Ground-state energy of soft matter in the plane with the flat-topped repulsion exp(−(r/0.9)⁵)

Identical classical particles lie in the plane at mean density 1, with the pair energy v(r) = exp(−(r/0.9)⁵). They may coincide. Bound e₀, the infimum of the energy per particle e over all periodic configurations, with any cell and any number of particles in it.

Bounds are rounded outwards (lower ones down, upper ones up). Unless stated otherwise, gaps come from the printed bounds.

Poisson summation gives, for any smooth and rapidly falling radial h,
e = [ĥ(0) − h(0)]/2 + ½ Σ n (v − h)(r) + ½ Σ m ĥ(k),
where n is the mean number of partners at distance r, m ≥ 0 is the Bragg intensity at |k| > 0 (1 for each reciprocal vector of a lattice), and transforms use exp(−2πik·x). The first term is Cohn and Kumar's bound if h ≤ v and ĥ ≥ 0. Numerically v̂(0) = 2.258, and v̂ dips to −0.17 at k = 0.92, so h = v isn't allowed. The triangular crystal has its first Bragg shell at 1.075, and putting that at the dip would take (1.075/0.92)² = 1.4 particles per site.

The best trial crystal from a wider scan, and four of its rivals, with each pair on a site costing v(0) = 1. Both v and e use the unrounded r, and e covers all shells, with the tail bounded.
crystal | per site | first three r (n) on other sites | v(r) | e, at most
triangular | 1 | 1.075 (6), 1.861 (6), 2.149 (6) | 0.0884, <10⁻¹², <10⁻¹² | 0.2651
square | 1 | 1 (4), 1.414 (4), 2 (4) | 0.184, 6.91×10⁻⁵, <10⁻¹² | 0.368
triangular | 2 | 1.52 (12), 2.632 (12), 3.039 (12) | 1.09×10⁻⁶, <10⁻¹², <10⁻¹² | 0.501
square | 2 | 1.414 (8), 2 (8), 2.828 (8) | 6.91×10⁻⁵, <10⁻¹², <10⁻¹² | 0.501
kagome | 2 | 1.316 (8), 2.28 (8), 2.632 (12) | 0.00125, <10⁻¹², <10⁻¹² | 0.505
Thick alternating slabs of two crystals do better: triangular with 2 per site (volume 0.66 per particle, e ≤ 0.54663) and triangular with 1 per site (volume 1.11 per particle, e ≤ 0.12860). The lever rule gives them 11/45 and 34/45 of the particles, so e₀ ≤ 0.2308.

A certificate of degree 3. With x = 0.8πr² and y = πk²/0.8, the transform takes x, x², x³ times e⁻ˣ to 1 − y, 2 − 4y + y², 6 − 18y + 9y² − y³ times 0.8^(−1) e⁻ʸ. So
h = (0.999 + 0.12x + 0.184x² − 0.0697x³) e⁻ˣ has
ĥ = 0.8^(−1) (1.0688 + 0.3986y − 0.4433y² + 0.0697y³) e⁻ʸ.
Interval arithmetic proves h ≤ v and ĥ ≥ 0. It's nearly tight at r = 0 (v = 1.000, h = 0.9990), r = 1.19 (v = 0.01757, h = 0.01749) and k = 0.99 (ĥ = 0.00027). With ĥ(0) = 1.3360 it gives e₀ ≥ 0.168.

Higher degrees, verified in the same way, with the best of five widths. Gaps are relative to the upper bound. The shells (uncertified) are the first with a weight over 0.001 in the relaxed optimum, the cheapest n, m ≥ 0 that obey Poisson's formula to that degree. No configuration need have them.
degree | x/πr² | r (n) | k (m) | lower bound | gap | seconds (for that width)
3 | 0.8 | 0 (0.2), 1.188 (7.54) | 0.988 (6.27) | 0.1695 | 27% | 0.1
7 | 0.8 | 0 (0.22), 1.187 (7.34), 2.12 (11.4) | 0.974 (6.03), 1.74 (9.34) | 0.1769 | 23% | 0.1
15 | 0.8 | 0 (0.22), 1.187 (7.32), 2.057 (7.41) | 0.973 (6), 1.687 (6.07) | 0.1777 | 23% | 0.2
27 | 1.5 | 0 (0.22), 1.187 (7.32), 2.055 (7.32) | 0.973 (6), 1.686 (6) | 0.1777 | 23% | 0.3
Degree 41 gave no better verified bound. So 0.1777 ≤ e₀ ≤ 0.2308.

The gap, from unrounded values, shell by shell in the best trial state (within a slab, m is multiplied by its density):
crystal, per site | shell | n or m | share of gap
triangular, 2 | r = 0 | 1 | under 0.1%
triangular, 2 | r = 1.235 | 12 | 6.1%
triangular, 2 | k = 0.935 | 9.09 | 2.6%
triangular, 2 | k = 1.62 | 9.09 | 0.2%
triangular, 1 | r = 1.132 | 6 | 19.8%
triangular, 1 | r = 1.961 | 6 | 0.6%
triangular, 1 | k = 1.02 | 5.41 | 4.9%
triangular, 1 | k = 1.767 | 5.41 | 0.1%
The density difference between the slabs, which is intensity near k = 0, supplies 65.3%. Farther shells supply 0.4%.

The last h also proves e₀ ≥ 0.6777ρ − 0.5 at every density ρ. If no two particles are closer than r₀, h ≤ v is only needed beyond it, and degree 41 gives e ≥ 0.1875 for r₀ = 0.2, e ≥ 0.2001 for r₀ = 0.3 and e ≥ 0.2335 for r₀ = 0.5. So no configuration that keeps all particles 0.5 apart can reach e₀.

The relaxed optimum ignores that particles are indivisible. Its shells, unrounded, give the count X in a random disc of area 1.3 the variance 0.14, but an integer with that mean has at least 0.21. Averaging (X − 1)(X − 2) ≥ 0 gives Yamada's condition Σ n γ(r) ≥ 0.6, where γ is the overlap of two such windows, which ends at r = 1.287. So h + λγ ≤ v adds 0.3λ to the bound. With λ ≈ 0.74 and a new h of degree 27, 0.2017 ≤ e₀ ≤ 0.2308, which closes 45% of the gap. The first shells move to r (n) = 0 (0.22), 1.168 (7.31), 2.022 (7.31), 2.334 (7.31).